Local-energy lower bounds in the singlet M = 0⁺ sector of charges −1, −1, +3 with masses 1, 1, 1 in a plane

Particles 1, 2 and 3 have charges −1, −1, +3 and masses 1, 1, 1, and move in a continuous plane, with 1/r potentials. The first two are identical, with spin ½. With ħ = 1,
H = p₁²/2 + p₂²/2 + p₃²/2 − 3/r₁ − 3/r₂ + 1/r₁₂,
where r₁ and r₂ are measured from particle 3 and p₃ = −p₁ − p₂.
The singlet M = 0⁺ sector has angular momentum 0, even parity under reflection and symmetry in the positions of 1 and 2. Its continuum starts at E∞ = −9, the 1s energy of the pair (1, 3), whose reduced mass is 0.5. Bound the bottom E₁ of its spectrum from below without knowing any higher level, with gaps relative to the binding energy B = E∞ − E₁.

Bounds and the final range are rounded outwards (lower ends down, upper ends up). Gaps come from the printed numbers.

Barta's inequality. Take φ = exp(−S), which needn't be normalizable. Writing ψ = φf gives ⟨H⟩ = ∫ |φ|² Σᵢ|∇ᵢf|²/(2mᵢ) + ⟨Hφ/φ⟩, so E₁ is at least the infimum of the local energy Hφ/φ = V + Σᵢ(ΔᵢS − |∇ᵢS|²)/(2mᵢ). The poles of the potential V cancel if S's slope in each distance is exactly that pair's reduced mass times its attraction, divided by ½ (in a plane), here 0.5 × 3/0.5 and −0.5 × 1/0.5. That gives S₀ = 3r₁ + 3r₂ − r₁₂ and, with θᵢ the angle at particle i,
Hφ/φ = −19 + 3 cos θ₁ + 3 cos θ₂ − 9 cos θ₃.
This is least on a straight line, since a stationary triangle would need all three cosines' coefficients to share a strict sign. With particle 1, 2 or 3 in the middle it is −28, −28 or −4, so E₁ ≥ −28. Dropping the repulsion and p₃² gives −36, which is worse. From above, 154 Hylleraas terms give E₁ ≤ −15.1372, which sets the scale B ≈ 6.137.

Cubic corrections. Take S = S₀ + P/(ℓ² + r₁² + r₂²) with ℓ = 0.8, where the cubic P leaves those slopes unchanged wherever two particles meet. Hφ/φ is concave in P, so the best P solves a convex problem. Its terms were dropped one at a time, always the one least missed on a sample of triangles. The table admits them in the reverse order, and gives the best bound so far:
term added | E₁ ≥ | gap/B
r₁₂² | −28 | 2.1
(r₁³ + r₂³) | −22.17 | 1.1
(r₁ + r₂)(r₁r₂ − r₁₂²) | −21.04 | 0.96
[r₁r₂(r₁ + r₂ − r₁₂) + r₁₂(r₁² + r₂²)/2] | −21.01 | 0.96
r₁₂³ | −20.01 | 0.79
(r₁² + r₂²) | −19.88 | 0.77
With all the terms, ℓ = 0.1 gives −23.28, ℓ = 0.4 gives −20.32 and ℓ = 2 gives −21.93.

Certificates. Clearing denominators turns Hφ/φ − E into a polynomial of degree 11, and its Bernstein coefficients are checked to be nonnegative on boxes of size and shape that cover all triangles, however large. With P's coefficients rounded, which can cost a little,
P = 1.45r₁₂² − 1.36(r₁³ + r₂³) proves E₁ ≥ −22.19;
P = 0.13(r₁² + r₂²) + 1.4r₁₂² − 1.5(r₁³ + r₂³) − 0.82r₁₂³ − 1.1(r₁ + r₂)(r₁r₂ − r₁₂²) + 1.6[r₁r₂(r₁ + r₂ − r₁₂) + r₁₂(r₁² + r₂²)/2] proves E₁ ≥ −19.96. On a few triangles, the local energy of S₀ compares as follows with that for the last P, whose three parts use the unrounded slopes:
r₁, r₂, r₁₂ | Hφ/φ for S₀ | S's three slopes | V | terms linear in S | quadratic term | Hφ/φ
0.3, 0.6, 0.6 | −17.9 | 2.88, 1.98, 0.885 | −13.3 | 12.1 | −16.6 | −17.8
0.6, 0.9, 1.2 | −12.1 | 2.46, 1.50, 1.13 | −7.500 | 2.793 | −12.046 | −16.753
0.6, 3, 3 | −16.7 | 3.28, 1.15, 0.463 | −5.67 | 5.90 | −13.35 | −13.12
0.9, 1.2, 1.5 | −14.8 | 2.31, 1.50, 0.961 | −5.2 | 1.8 | −11.0 | −14.4
1.2, 1.5, 0.3 | −28.0 | 2.80, 2.09, −0.429 | −1.167 | 3.044 | −18.505 | −16.628
1.8, 2.4, 3 | −14.8 | 2.48, 1.61, 0.480 | −2.6 | 0.7 | −10.3 | −12.2

What holds the cubic bound down at ℓ = 0.8. The dual optimum (uncertified) is a distribution over the triangles where Hφ/φ is least, here with r₁ ≤ r₂. Each row merges nearby triangles and shows the heaviest:
weight | r₁, r₂, r₁₂
42% | 0.171, 0.171, ≈ 0 (flat)
35% | 0.475, 0.475, 0.852
14% | infinitely large, as ≈ 0 : 1.00 : 1.00 (flat)
5% | ≈ 0, 0.348, 0.348 (flat)
4% | infinitely large, as 1.00 : 1.00 : ≈ 0 (flat)
< 1% | all others

Higher degrees. Take S = S₀ + P/(ℓ² + r₁² + r₂²)ⁿ, with P of degree 2n + 1 and ℓ from a coarse scan:
n | coefficients | ℓ | E₁ ≥ | gap/B | seconds
1 | 6 | 0.8 | −19.88 | 0.77 | 0.3
2 | 23 | 0.5 | −16.052 | 0.15 | 1
3 | 55 | 0.4 | −15.362 | 0.037 | 5
4 | 106 | 0.2 | −15.2182 | 0.013 | 30
So −15.2182 ≤ E₁ ≤ −15.1372. The binding energy lies between 6.1372 and 6.2182.